One hole at infinite repulsion on a graph of six sites and six bonds

Five electrons, at most one to a site, move with the hopping T for each spin, whose one-particle matrix is also called T. For this Hamiltonian H, enclose the lowest eigenvalue E₀, and compare it with the fully polarized states, for
  (a) T = (c₁†c₂ + c₂†c₃ + c₂†c₄ + c₃†c₅ + c₄†c₅ + c₅†c₆ + h.c.)
  (b) T = (c₁†c₂ + 3c₂†c₃ + 3c₂†c₄ + c₃†c₅ + c₄†c₅ + c₅†c₆ + h.c.)
  (c) T = (2c₁†c₂ + 2c₂†c₃ + 2c₂†c₄ + 2c₃†c₅ + 2c₄†c₅ + c₅†c₆ + h.c.)

Bounds are rounded outwards (lower ones down, upper ones up). Percentages come from the rounded numbers as printed.

(a) Split a state by the hole's site. Each hop maps one part unitarily onto another, so by Cauchy–Schwarz the energy is at least that of one particle whose amplitudes are the parts' norms, with every hopping negative (Nagaoka). For a positive vector, the least ratio of image to vector bounds that matrix from below. The negative hoppings map (4, 9, 8, 8, 9, 4) to (−9, −20, −18, −18, −20, −9), so E₀ ≥ −9/4 = −2.25.

Among polarized electrons the hole moves with −T. Here −T already has only negative hoppings, so a polarized state is a ground state. The amplitudes (3, 7, 6, 6, 7, 3) go to (−7, −15, −14, −14, −15, −7), and ⟨H⟩ = −420/188 = −105/47 ≤ −2.2340.

Hence −2.25 ≤ E₀ ≤ −2.2340, a gap of 0.72% of the trial energy's depth below the spectrum's mean (at 0). Numerically (uncertified) E₀ ≈ −2.2361, so the lower bound has 87% of the slack.

(b) The negative hoppings map (5, 22, 16, 16, 8, 2) to (−22, −101, −74, −74, −34, −8), so E₀ ≥ −37/8 = −4.625.

Here −T already has only negative hoppings, so a polarized state is a ground state. The amplitudes (2, 8, 6, 6, 3, 1) go to (−8, −38, −27, −27, −13, −3), and ⟨H⟩ = −686/150 = −343/75 ≤ −4.5733.

Hence −4.625 ≤ E₀ ≤ −4.5733, a gap of 1.1% of the trial energy's depth below the spectrum's mean (at 0). Numerically E₀ ≈ −4.5826, so the lower bound has 82% of the slack.

(c) The negative hoppings map (6, 13, 11, 11, 11, 3) to (−26, −56, −48, −48, −47, −11), so E₀ ≥ −48/11 ≥ −4.3637.

Here −T already has only negative hoppings, so a polarized state is a ground state. The amplitudes (3, 6, 5, 5, 5, 1) go to (−12, −26, −22, −22, −21, −5), and ⟨H⟩ = −522/121 ≤ −4.3140.

Hence −4.3637 ≤ E₀ ≤ −4.3140, a gap of 1.2% of the trial energy's depth below the spectrum's mean (at 0). Numerically E₀ ≈ −4.3173, so the lower bound has 93% of the slack.